A characteristic polynomial for Rydberg atoms with blockade on two tetrahedra that share a corner

The bonds ⟨ij⟩ are 1–2, 1–3, 1–4, 2–3, 2–4, 3–4, 4–5, 4–6, 4–7, 5–6, 5–7, 6–7. Each atom is 0 or 1 (excited, at energy δ), and bonded atoms are never both excited. Each allowed flip has amplitude −g. Enclose the lowest eigenvalue E₀ for
  (a) g = 1; δ = 1
  (b) g = 1; δ = 4 on site 4 and −1 elsewhere
  (c) g = 2 on site 4 and 1 elsewhere; δ = −1
  (d) g = 2; δ = −4 on site 4 and −3 elsewhere

Bounds are rounded outwards (lower ones down, upper ones up). Percentages come from the rounded numbers as printed.

(a) No off-diagonal element is positive, so by Perron–Frobenius some ground state is nonnegative and has every symmetry. Up to the site permutations (1 5 2 6 3 7) and (1 2), the amplitudes (with their weights) are ψ₁ on 0000000 (1), ψ₂ on 1000000 (6), ψ₃ on 0001000 (1), ψ₄ on 1000100 (9). The weight w counts the configurations that share an amplitude. H is symmetric for the squared norm Σ wψ², and ⟨H⟩ = Σ wψ(Hψ)/Σ wψ². On the amplitudes, H acts as
  (Hψ)₁ = −6ψ₂ − ψ₃
  (Hψ)₂ = −ψ₁ + ψ₂ − 3ψ₄
  (Hψ)₃ = −ψ₁ + ψ₃
  (Hψ)₄ = −2ψ₂ + 2ψ₄
The sums of the principal minors, size by size, are 1 + 1 + 2 = 4; −6 − 1 + 1 − 4 + 2 = −8; −7 − 12 − 2 − 4 = −25; −8. So q(x) = det(x − H) = x⁴ − 4x³ − 8x² + 25x − 8.

Expand about a whole number just below the spectrum: q(−3 + u) = u⁴ − 16u³ + 82u² − 143u + 34. The roots u are real because H is Hermitian, and positive because the signs alternate. With cₖ the coefficient of uᵏ, Σ 1/u = −c₁/c₀ and Σ 1/u² = (c₁² − 2c₀c₂)/c₀², and each sum exceeds the term of the lowest root. Σ 1/u = 143/34 gives E₀ ≥ −2.7623 (Newton's step), and Σ 1/u² = (143² − 2·34·82)/34² gives E₀ ≥ −3 + 34/√14873 ≥ −2.7213. The quotient of the sums is a weighted mean of the roots, so E₀ ≤ −3 + 143·34/14873 ≤ −2.6730. The trial state ψ = (12, 5, 3, 2) has Hψ = (−33, −13, −9, −6) and ⟨H⟩ = (−396 − 390 − 27 − 108)/(144 + 150 + 9 + 36) = −307/113 ≤ −2.7168.

Hence −2.7213 ≤ E₀ ≤ −2.7168, a gap of 0.17% of the trial energy's depth below the best unsymmetrized configuration (at 0). Numerically (uncertified) E₀ ≈ −2.71957, so the upper bound has 62% of the slack.

(b) Now
  (Hψ)₁ = −6ψ₂ − ψ₃
  (Hψ)₂ = −ψ₁ − ψ₂ − 3ψ₄
  (Hψ)₃ = −ψ₁ + 4ψ₃
  (Hψ)₄ = −2ψ₂ − 2ψ₄
The minors add to −1 + 4 − 2 = 1; −6 − 1 − 4 − 4 − 8 = −23; −23 + 12 + 2 − 16 = −25; 52. So q(x) = x⁴ − x³ − 23x² + 25x + 52.

Now q(−5 + u) = u⁴ − 21u³ + 142u² − 320u + 102. Σ 1/u = 160/51 gives E₀ ≥ −4.6813, and Σ 1/u² = (320² − 2·102·142)/102² gives E₀ ≥ −5 + 102/√73432 ≥ −4.6236. Their quotient gives E₀ ≤ −5 + 320·102/73432 ≤ −4.5555. The trial state ψ = (10, 8, 1, 6) has Hψ = (−49, −36, −6, −28) and ⟨H⟩ = (−490 − 1728 − 6 − 1512)/(100 + 384 + 1 + 324) = −3736/809 ≤ −4.6180.

Hence −4.6236 ≤ E₀ ≤ −4.6180, a gap of 0.21% of the trial energy's depth below the best unsymmetrized configuration (at −2). Numerically E₀ ≈ −4.62103, so the upper bound has 54% of the slack.

(c) Now
  (Hψ)₁ = −6ψ₂ − 2ψ₃
  (Hψ)₂ = −ψ₁ − ψ₂ − 3ψ₄
  (Hψ)₃ = −2ψ₁ − ψ₃
  (Hψ)₄ = −2ψ₂ − 2ψ₄
The minors add to −1 − 1 − 2 = −4; −6 − 4 + 1 − 4 + 2 = −11; 10 + 12 + 8 + 4 = 34; 4. So q(x) = x⁴ + 4x³ − 11x² − 34x + 4.

Now q(−5 + u) = u⁴ − 16u³ + 79u² − 124u + 24. Σ 1/u = 31/6 gives E₀ ≥ −4.8065, and Σ 1/u² = (124² − 2·24·79)/24² gives E₀ ≥ −5 + 24/√11584 ≥ −4.7771. Their quotient gives E₀ ≤ −5 + 124·24/11584 ≤ −4.7430. The trial state ψ = (11, 7, 6, 5) has Hψ = (−54, −33, −28, −24) and ⟨H⟩ = (−594 − 1386 − 168 − 1080)/(121 + 294 + 36 + 225) = −807/169 ≤ −4.7751.

Hence −4.7771 ≤ E₀ ≤ −4.7751, a gap of 0.072% of the trial energy's depth below the best unsymmetrized configuration (at −2). Numerically E₀ ≈ −4.77588, so the lower bound has 61% of the slack.

(d) Now
  (Hψ)₁ = −12ψ₂ − 2ψ₃
  (Hψ)₂ = −2ψ₁ − 3ψ₂ − 6ψ₄
  (Hψ)₃ = −2ψ₁ − 4ψ₃
  (Hψ)₄ = −4ψ₂ − 6ψ₄
The minors add to −3 − 4 − 6 = −13; −24 − 4 + 12 − 6 + 24 = 2; 108 + 144 + 24 + 24 = 300; −552. So q(x) = x⁴ + 13x³ + 2x² − 300x − 552.

Now q(−11 + u) = u⁴ − 31u³ + 299u² − 949u + 328. Σ 1/u = 949/328 gives E₀ ≥ −10.6544, and Σ 1/u² = (949² − 2·328·299)/328² gives E₀ ≥ −11 + 328/√704457 ≥ −10.6093. Their quotient gives E₀ ≤ −11 + 949·328/704457 ≤ −10.5581. The trial state ψ = (7, 6, 2, 5) has Hψ = (−76, −62, −22, −54) and ⟨H⟩ = (−532 − 2232 − 44 − 2430)/(49 + 216 + 4 + 225) = −2619/247 ≤ −10.6032.

Hence −10.6093 ≤ E₀ ≤ −10.6032, a gap of 0.13% of the trial energy's depth below the best unsymmetrized configuration (at −6). Numerically E₀ ≈ −10.60787, so the upper bound has 77% of the slack.